Weighted cluster bounds for the ionic Hubbard model on the dice lattice at n = 1

Spin-½ electrons move on an infinite two-dimensional lattice with sites A, B and C in each cell. Each cell's bonds, with the far end's cell offset in brackets, are A–B, B–A(1,0), C–A(1,0), B–A(0,1), C–A(0,1), C–A(1,1). Coordination numbers are 6 for A, and 3 for B and C.

  H = −Σ_bonds t T_ij + Σ_sites [(U/2) q_i² + ε q_i],

with T_ij = Σ_σ (c†_iσ c_jσ + h.c.) and q_i = n_i − 1. Here t = 1 and U = 16; ε = 3 on A; ε = −3 on B and C. There is n = 1 electron per site, and e is the ground-state energy per site. How well do clusters of 2 to 8 sites, and stars, bound e from below?

Bounds are rounded outwards (lower ones down, upper ones up), and levels are rounded down unless marked “about”. Unless stated otherwise, gaps and percentages come from the printed numbers.

Single bonds. Sharing each site's terms equally among its bonds writes H − μ Σ q_i, with μ = −7, as a sum of two-site operators h.
  6 per cell (1 = A, 2 = B): h = −T_12 + (4/3) q_1² + (8/3) q_2² + (5/3) q_1 + (4/3) q_2. Its covalent and two ionic singlets form [[0, −√2, −√2], [−√2, 13/3, 0], [−√2, 0, 11/3]]. With N = 0 to 4 electrons the lowest levels are 1, 0.5 − (1/6)√61 ≥ −0.8018, −0.8319, 3.5 − 0.5√5 ≥ 2.3819 and 7.
A cell has ⟨Σ q_i⟩ = 0, so e ≥ 6 × (−0.8319)/3 = −1.6638.

Stars. Give each site its own terms and half of each of its bonds. Its neighbours then enter through a single orbital 2, with hopping ½√(Σt²).
  A: Σt² = 6 × 1², so h = −√1.5 T_12 + 8 q_1² + 3 q_1, with lowest levels 5, 2.5 − 0.5√31 ≥ −0.2839, −0.7744, 5.5 − 0.5√127 ≥ −0.1348 and 11 for N = 0 to 4.
  B and C: Σt² = 3 × 1², so h = −√0.75 T_12 + 8 q_1² − 3 q_1, with lowest levels 11, 5.5 − √31 ≥ −0.0678, −0.4089, 2.5 − √7 ≥ −0.1458 and 5 for N = 0 to 4.
So e ≥ [−0.7744 + 2 × (−0.4089)]/3 ≥ −0.5308.

Upper bounds come from trial states. Uncorrelated sites, filled at random so as to minimize just the on-site terms, have energy 0. A Hartree–Fock state (local spins up to 0.48, a net spin of 0.17 per site) gives e ≤ −0.2775. Separate strips holding 5/6 of the bonds, in matrix-product states of bond dimension 120, give e ≤ −0.2692. A gap is the distance from a lower bound to −0.2775, relative to the energy 0.2775 gained over the uncorrelated sites.

Anderson's clusters. Averaging a ground state over the lattice's symmetries keeps its energy and gives equivalent terms equal means. The equivalent sites are B ~ C. So if a cluster operator h has the same total coefficient, for each type of term, as one cell of H − μ Σ q_i, then 3e = ⟨h⟩, which is at least the lowest level λ of h over all sectors of particle number and Sᶻ. Each bound has its own best μ, and a cluster's means refer to a mixture of the lowest states of h with the right density. The table gives the lower bound on e when each total is shared equally, and when the shares are optimized. Sites are named by position, so B10 is site B of cell (1,0).
row | sites | shape | bonds | largest sector | equal weights | optimized | gap | seconds
(a) | B00 C00 A01 | path | 2 | 9 | −1.0925 | −1.0925 | 294% | <0.1
(b) | A00 B00 A01 | path | 2 | 9 | −0.8713 | −0.8713 | 214% | <0.1
(c) | B00 C00 A01 A10 | 4-ring | 4 | 36 | −0.6773 | −0.6773 | 144% | <0.1
(d) | A00 B00 A01 A10 | star | 3 | 36 | −0.5880 | −0.5880 | 112% | <0.1
(e) | B00 C00 A01 B01 A10 | 4-ring, one dangling site | 5 | 100 | −0.6801 | −0.6157 | 122% | 0.1
(f) | A00 B00 C00 A01 A10 | 4-ring, one dangling site | 5 | 100 | −0.5890 | −0.5328 | 92% | 0.1
(g) | B00 C00 A01 B01 A10 A11 | two 4-rings | 7 | 400 | −0.5646 | −0.4997 | 80% | 0.3
(h) | A00 B00 C00 A01 A10 A11 | 4-ring, two dangling sites | 6 | 400 | −0.5174 | −0.5030 | 81% | 0.2
(i) | B00 C00 A01 B01 A10 B10 A11 | three 4-rings | 9 | 1225 | −0.5130 | −0.4664 | 68% | 0.8
(j) | A00 B00 C00 A01 B01 A10 A11 | two 4-rings, one dangling site | 8 | 1225 | −0.5255 | −0.4764 | 72% | 1
(k) | B00 C00 A01 B01 C01 A10 B10 A11 | three 4-rings, one dangling site | 10 | 4900 | −0.5269 | −0.4487 | 62% | 9
(l) | A00 B00 C00 A01 B01 A02 A10 A11 | two 4-rings, two dangling sites | 9 | 4900 | −0.4892 | −0.4631 | 67% | 8
With equal weights (e), (f), (j) and (k) each lose to some smaller cluster. Optimized, (i) with 7 sites beats every equal-weight row. At equal size, optimized (d) beats (c) despite having fewer bonds.

Number the sites as listed, from 1. Row (e) has bonds 13 15 23 25 34. Its optimized weights, at μ = −1.73, round to
  h = −3.25(T_13 + T_23)/2 − 1.91(T_15 + T_25)/2 − 0.84 T_34 + 7.44 q_3² + 0.56 q_5² + 15.48(q_1² + q_2²)/2 + 0.52 q_4² + 3.89 q_3 + 0.84 q_5 − 2.97(q_1 + q_2)/2 + 0.43 q_4.
With 0, 1, 2, … electrons the lowest levels are about 21.81, 11.61, 2.24, −1.70, −1.850, −1.847, −0.81, 0.85, 6.34, 13.90, 26.19. The proved minimum gives e ≥ −1.8496/3 ≥ −0.6166. A separate certificate, not shown, has less rounded coefficients, and its own minimum over all particle numbers gives −0.6157.

Row (f) has bonds 12 24 25 34 35. Its optimized weights, at μ = −3.54, round to
  h = −1.44 T_12 − 3.5(T_24 + T_25)/2 − 1.06(T_34 + T_35)/2 + 1.44 q_1² + 6.56(q_4² + q_5²)/2 + 14.54 q_2² + 1.46 q_3² + 1.35 q_1 + 5.19(q_4 + q_5)/2 + 0.01 q_2 + 1.07 q_3.
The levels are about 16.38, 1.29, −0.89, −1.42, −1.598, −1.598, 1.03, 3.91, 9.32, 16.26, 31.62. The proved minimum gives e ≥ −1.5984/3 = −0.5328.

Row (g) has bonds 13 15 23 25 26 34 46. Its optimized weights, at μ = −2.9, round to
  h = −0.99(T_13 + T_34)/2 − 0.55(T_15 + T_46)/2 − 1.76 T_23 − 2.7(T_25 + T_26)/2 + 4.59 q_3² + 3.41(q_5² + q_6²)/2 + 1.89(q_1² + q_4²)/2 + 14.11 q_2² + 2.86 q_3 + 3.04(q_5 + q_6)/2 + 1.24(q_1 + q_4)/2 − 1.44 q_2.
The levels are about 18.30, 2.30, −0.34, −0.85, −1.25, −1.499, −1.499, 0.10, 1.84, 4.94, 8.40, 16.16, 29.70. The proved minimum gives e ≥ −1.4994/3 = −0.4998. A separate certificate with less rounded coefficients gives −0.4997.

Row (i) has bonds 13 15 23 25 27 34 47 56 67. In its certificate, at μ = −3.37, h is the sum over rows of the coefficient times the average of the operators.
operators | equal share | mean at equal shares (uncertified) | optimized coefficient, rounded
T_ij, total −6:
  T_13, T_15, T_34, T_47, T_56, T_67 | 2/3 | 0.50 | −1.98
  T_23, T_25, T_27 | 1/3 | 0.43 | −4.02
q_i² on B and C, total 16:
  q_1², q_4², q_6² | 3/4 | 0.05 | 2.81
  q_2² | 1/4 | 0.06 | 13.19
q_i on B and C, total 0.74:
  q_1, q_4, q_6 | 3/4 | 0.02 | 2.06
  q_2 | 1/4 | 0.02 | −1.32
The terms that leave no choice add 8(q_3² + q_5² + q_7²)/3 + 6.37(q_3 + q_5 + q_7)/3.
The levels are about 16.89, 2.00, 0.15, −0.47, −1.08, −1.29, −1.399, −1.399, 0.22, 1.92, 3.72, 8.16, 12.74, 18.54, 31.11. The proved minimum gives e ≥ −1.3991/3 ≥ −0.4664. Equal weights let ⟨T_13⟩ exceed ⟨T_23⟩ by 0.07, and the optimum brings both to about 0.45.

Reweighting (i) gains 0.0466, or 20% of its gap at equal weights. By the unrounded bounds of separate runs, reweighting only T_ij gives 4% of that gain, only q_i² gives 1% and only q_i gives under 1%. Reweighting all but T_ij gives 2%, all but q_i² gives 5% and all but q_i gives 87%.

The gap 0.1889 of (i) splits among the terms of H by the difference of their uncertified means:
term | coefficient per site | mean in the bound | in the best trial state | part of the gap
T_ij | −2 | 0.4453 | 0.2663 | 0.358
q_i² on A | 8/3 | 0.0757 | 0.0612 | −0.039
q_i² on B and C | 16/3 | 0.0575 | 0.0309 | −0.142
q_i on A | 1 | −0.0423 | −0.0365 | 0.006
q_i on B and C | −2 | 0.0211 | 0.0183 | 0.006

Result: −0.4487 ≤ e ≤ −0.2775, a gap of 62%. The lower bound comes from row (k), by a separate certificate that is not shown.